The order of the low levels of LiH₂³⁺ (isosceles triangle with apex angle 90°, R = 2.5 bohr)

Two electrons move in the continuum around fixed nuclei: Li and H(2) are each a distance R from H(1), at an angle of 90°, where R = 2.5. In atomic units Ĥ = h₁ + h₂ + 1/r₁₂, with h = −∇²/2 − 3/r_Li − 1/r_H(1) − 1/r_H(2). Energies omit the nuclear repulsion, 1/2.5 + 3/2.5 + 3/3.5355 ≈ 2.449. The point group is Cs, with Li at (1.12, 0, 0), H(1) at (−1.12, −1.12, 0) and H(2) at (−2.24, 1.12, 0). Levels are numbered 1¹A′, 2¹A′, … in each sector. How much of their order can be proved?

Bounds are rounded outwards (lower ones down, upper ones up). Gaps come from the printed numbers.

The states of h below −0.74 are counted by the eigenvalues above 1 of its Birman–Schwinger kernel. Expanding that in 1950 Sturmians, with a bound on the rest, shows that eigenvalue number 22 is at most 0.973, so there are only 21: 15×a′ + 6×a″. Gaussian orbitals |i⟩ approximate those, and 7×a′ + 2×a″ more allow for correlation. Bounds on their residuals prove h ≥ Σ eᵢ|i⟩⟨i| − 0.74(1 − P), where P projects on all 30. These are the main ones used below, with their radius about the centre of charge, their mean inverse distance from each kind of centre (which shows where they sit) and their e:

orbital | √⟨r²⟩ | ⟨1/r_Li⟩ | ⟨1/r_H(1)⟩ | ⟨1/r_H(2)⟩ | e
1a′ | 1.25 | 3.00 | 0.40 | 0.28 | −5.186
2a′ | 1.66 | 0.59 | 0.92 | 0.46 | −2.230
3a′ | 2.01 | 0.66 | 0.46 | 0.45 | −1.838
1a″ | 1.94 | 0.76 | 0.40 | 0.29 | −1.781
4a′ | 2.6 | 0.76 | 0.31 | 0.28 | −1.643
5a′ | 2.4 | 0.55 | 0.43 | 0.80 | −1.611
6a′ | 2.3 | 0.55 | 0.79 | 0.44 | −1.485

Without repulsion a configuration has its bare energy, the sum of its e. A state with an electron outside P is only known to lie above −5.186 − 0.74 = −5.926, a ceiling on every bound from these orbitals. Bazley's projection restores part of the repulsion: by Cauchy–Schwarz, 1/r₁₂ is at least the operator that is (Q r₁₂ Q)⁻¹ on a set Q of configurations and 0 elsewhere, so that replacement lowers every level. Here Q holds all 900 products, and the true Ĥ in the same space gives upper bounds (22 s). Each gap is relative to the level's distance below the one-electron ion at −5.184.

level | leading configuration (uncertified) | its bare energy | lower | upper | gap
1¹A′ | (1a′)² 96% | −5.186 − 5.186 = −10.372 | −8.799 | −8.637 | 4.7%
1³A′ | 1a′ 2a′ 94% | −5.186 − 2.230 = −7.416 | −6.942 | −6.933 | 0.51%
2¹A′ | 1a′ 2a′ 89% | −5.186 − 2.230 = −7.416 | −6.919 | −6.903 | 0.93%
2³A′ | 1a′ 3a′ 65% | −5.186 − 1.838 = −7.024 | −6.559 | −6.547 | 0.88%
3¹A′ | 1a′ 3a′ 60% | −5.186 − 1.838 = −7.024 | −6.550 | −6.535 | 1.1%
1³A″ | 1a′ 1a″ 87% | −5.186 − 1.781 = −6.967 | −6.369 | −6.352 | 1.5%
1¹A″ | 1a′ 1a″ 79% | −5.186 − 1.781 = −6.967 | −6.339 | −6.314 | 2.2%
3³A′ | 1a′ 5a′ 72% | −5.186 − 1.611 = −6.797 | −6.319 | −6.301 | 1.6%
4¹A′ | 1a′ 5a′ 56% | −5.186 − 1.611 = −6.797 | −6.272 | −6.236 | 3.4%
4³A′ | 1a′ 4a′ 76% | −5.186 − 1.643 = −6.829 | −6.260 | −6.243 | 1.6%
5¹A′ | 1a′ 4a′ 65% | −5.186 − 1.643 = −6.829 | −6.213 | −6.177 | 3.6%
5³A′ | 1a′ 6a′ 71% | −5.186 − 1.485 = −6.671 | −6.170 | −6.150 | 2.1%

The same calculation puts every other level at −6.134 or above, so exactly 6·1 + 6·3 = 24 states lie lower, counting each level's spin and spatial degeneracy. The proved order is 1¹A′ < 1³A′ < 2¹A′ < {2³A′, 3¹A′} < 1³A″ < {1¹A″, 3³A′} < {4¹A′, 4³A′} < 5¹A′ < 5³A′, with overlapping enclosures in braces. Repulsion puts 4¹A′ below 5¹A′, although 1a′ 5a′ starts 0.032 above 1a′ 4a′.

Separate Temple–Lehmann bounds with correlated Gaussians narrow 1¹A′ to [−8.6511899, −8.6511733], 1³A′ to [−6.934446, −6.934163] and 1³A″ to [−6.357056, −6.356312].

Where one configuration makes up at least half of both a triplet and a singlet of the same symmetry, the best of these enclosures test Hund's rule. The means are those of the pure configuration in each spin:

configuration | levels | ⟨r₁₂⟩ | ⟨1/r₁₂⟩ | singlet − triplet | lower level
1a′ 2a′ | 1³A′, 2¹A′ | 2.24, 2.20 | 0.524, 0.588 | [0.015163, 0.031446] | triplet
1a′ 3a′ | 2³A′, 3¹A′ | 2.07, 2.00 | 0.604, 0.681 | [−0.003, 0.024] | undecided
1a′ 1a″ | 1³A″, 1¹A″ | 1.77, 1.68 | 0.684, 0.789 | [0.017312, 0.043056] | triplet
1a′ 5a′ | 3³A′, 4¹A′ | 2.86, 2.83 | 0.457, 0.535 | [0.029, 0.083] | triplet
1a′ 4a′ | 4³A′, 5¹A′ | 1.94, 1.88 | 0.636, 0.755 | [0.030, 0.083] | triplet